Is there a gap in a dipole-conserving chain of thin-torus type?

Each site of an infinite chain has the states |0⟩, |1⟩, and H = Σhᵢ, where hᵢ acts on 5 consecutive sites as P₁ + (1/4)P₂, with orthogonal projectors on
P₁: 3|01010⟩ − 2|10001⟩
P₂: the span of |00011⟩, |00110⟩, |00111⟩, |01001⟩, |01011⟩, |01100⟩, |01101⟩, |01110⟩, |01111⟩, |10010⟩, |10011⟩, |10110⟩, |10111⟩, |11000⟩, |11001⟩, |11010⟩, |11011⟩, |11100⟩, |11101⟩, |11110⟩, |11111⟩
Bound Δ, the infimum of the positive spectrum over all finite defects and domain walls between zero-energy states.

All bounds are rounded outwards (lower ones down, upper ones up). The percentage width comes from the printed bounds, as does the percentage after “at least”, which is rounded down.

The moves conserve the count N(1). Up to period 3, the repeating pattern on which no term acts is 0.

Upper bounds. H maps a finite defect in such patterns only to other shapes and positions of it, and any positive level among these is at least Δ. A search of thousands of defects for low levels gave these examples:
- …000 101 000… and …000 10001 000… form a closed class, which stays in place. On it 13H = [[9,−6], [−6,4]]. Here there is 1 zero mode, and the next level is 1.
- …000 100101 000…, …000 1010001 000… and …000 10001001 000… form a closed class, which stays in place. On it 26H = [[31,−12,0], [−12,26,−12], [0,−12,21]]. Here the lowest level is (26 − √313)/26 ≤ 0.3196.
- …000 1010000101 000…, …000 10001000101 000…, …000 10100010001 000…, …000 10000101001 000…, …000 10010100001 000… and …000 100010010001 000… form a closed class, which stays in place. On it 26H = [[36,−12,−12,0,0,0], [−12,34,0,−12,0,−12], [−12,0,34,0,−12,−12], [0,−12,0,31,0,0], [0,0,−12,0,31,0], [0,−12,−12,0,0,29]]. Here the lowest level is at most 0.2330, a root of 8788x⁴ − 43940x³ + 72839x² − 45217x + 7110.

On 6 sites, h₁+h₂ splits the strings on which it acts into connected classes:
000011 (and 9 more with this spectrum): 1/4
000110 (and 35 more with this spectrum): 1/2
001010 010001 (and 1 more with this spectrum): [[9,−6], [−6,4]]/13, eigenvalues 0, 1
010101 100011 (and 1 more with this spectrum): [[36,−24], [−24,29]]/52, characteristic polynomial 52x² − 65x + 9, eigenvalues 0.159, 1.09

On 9 sites, h₁+h₂+h₃+h₄+h₅ has these lowest classes:
000000011 (and 17 more with this spectrum): 1/4
000010101 000100011 (and 1 more with this spectrum): [[36,−24], [−24,29]]/52, characteristic polynomial 52x² − 65x + 9, eigenvalues 0.159, 1.09
000101001 001000101 (and 1 more with this spectrum): [[49,−24], [−24,16]]/52, characteristic polynomial 52x² − 65x + 4, eigenvalues 0.0649, 1.19
001001010 001010001 010001001 (and 1 more with this spectrum): [[62,−24,0], [−24,52,−24], [0,−24,29]]/52, characteristic polynomial 1352x³ − 3718x² + 2689x − 395, eigenvalues 0.196, 0.899, 1.65
001010010 010001010 010010001 (and 3 more with this spectrum): [[31,−12,0], [−12,26,−12], [0,−12,21]]/26, characteristic polynomial (x − 1)(676x² − 1352x + 363), eigenvalues (26 − √313)/26, 1, (26 + √313)/26
001010011 010001011 (and 1 more with this spectrum): [[62,−24], [−24,29]]/52, characteristic polynomial 104x² − 182x + 47, eigenvalues 0.315, 1.44
100101001 101000101: [[31,−12], [−12,8]]/26, characteristic polynomial 26x² − 39x + 4, eigenvalues (39 − √1105)/52, (39 + √1105)/52

A short certificate, checked exactly, is M = 0.15{h₁,h₂} + 0.15{h₂,h₃} + 0.2{h₃,h₄} + 0.2{h₄,h₅} + 0.15{h₅,h₆} + 0.15{h₆,h₇} + 0.1{h₁,h₃} + 0.32{h₂,h₄} + 0.12{h₃,h₅} + 0.32{h₄,h₆} + 0.14{h₅,h₇} + 0.38{h₁,h₄} + 0.12{h₂,h₅} + 0.12{h₃,h₆} + 0.38{h₄,h₇} + 0.3{h₁,h₅} + 0.4{h₂,h₆} + 0.3{h₃,h₇} + 0.5{h₁,h₆} + 0.5{h₂,h₇} + {h₁,h₇} + ΣᵢΣ_P aᵢ(P) g(P) Pᵢ ≥ 0, where h = Σg(P) P:
projector | g | a₁, a₂, a₃, a₄, a₅, a₆, a₇ | g − Σa
P₁ | 1 | 0.16, 0.15, 0.12, 0.08, 0.12, 0.14, 0.16 | 0.07
P₂ | 1/4 | 0.04, −0.03, 0.07, 0.02, 0.07, −0.05, 0.06 | 0.07
The anticommutators have total weight 1 at each distance up to 6, as in H², and farther terms commute and have products ≥ 0. So the translates of M add up to at most H² − 0.07H, and Δ ≥ 0.07.

Lower bounds. Let εₘ be the least nonzero level of m consecutive terms with open ends. Terms more than 4 apart commute, so their products are ≥ 0, and ‖h‖ ≤ 1. Squaring the block and adding its translates, as Knabe did, then gives Δ ≥ (mεₘ − 4²)/(m − 4), which no length below makes positive. More flexibly, a semidefinite program makes Σᵢⱼhᵢhⱼ/(m − |i − j|) − γΣhᵢ/m + Y⊗1 − 1⊗Y ≥ 0 on the block, where Y acts on the excited states of m − 1 terms, within each class of strings that they connect. Over all translates Y cancels and only distant products are missing, so H² ≥ γH and Δ ≥ γ.
m | largest matrix | εₘ ≥ | in the class of | unknowns in Y | γ | seconds
5 | 4 | 0.0649 | 000101001 | 267 | 0.0448 | 2
6 | 6 | 0.0649 | 0000101001 | 575 | 0.0875 | 3
7 | 6 | 0.0471 | 01010000101 | 1230 | 0.157 | 7

What mattered at m = 7. Each version of that inequality is limited by a worst block state (uncertified), whose products at distance 0, 1, … add up to about the best γ, in units of its energy. With Y = 0 it has 34, ≈0, 16, ≈0, 16, ≈0, 34% of its energy on successive terms (averaged over degenerate states), whereas Y forces equal shares.
version | % of its energy in the leading parts of h | products by distance | γ
Y = 0 | P₂: 56, P₁: 44 | 0.582, ≈0, −0.496, ≈0, −0.280, ≈0, ≈0 | none
no products beyond distance 4 | P₂: 77, P₁: 23 | 0.4222, 0.1926, −0.0837, −0.2129, −0.2520 | 0.0662
full | P₂: 73, P₁: 27 | 0.454, 0.182, −0.067, −0.149, −0.263, ≈0, ≈0 | 0.157

So 0.157 ≤ Δ ≤ 0.2330, a width of 33% of the upper bound. The level ε₇ ≤ 0.0472, with 41, ≈0, 9, ≈0, 9, ≈0, 41% of its energy on successive terms (averaged over its degenerate states), lies at least 69% below Δ: the ends put it inside the bulk gap.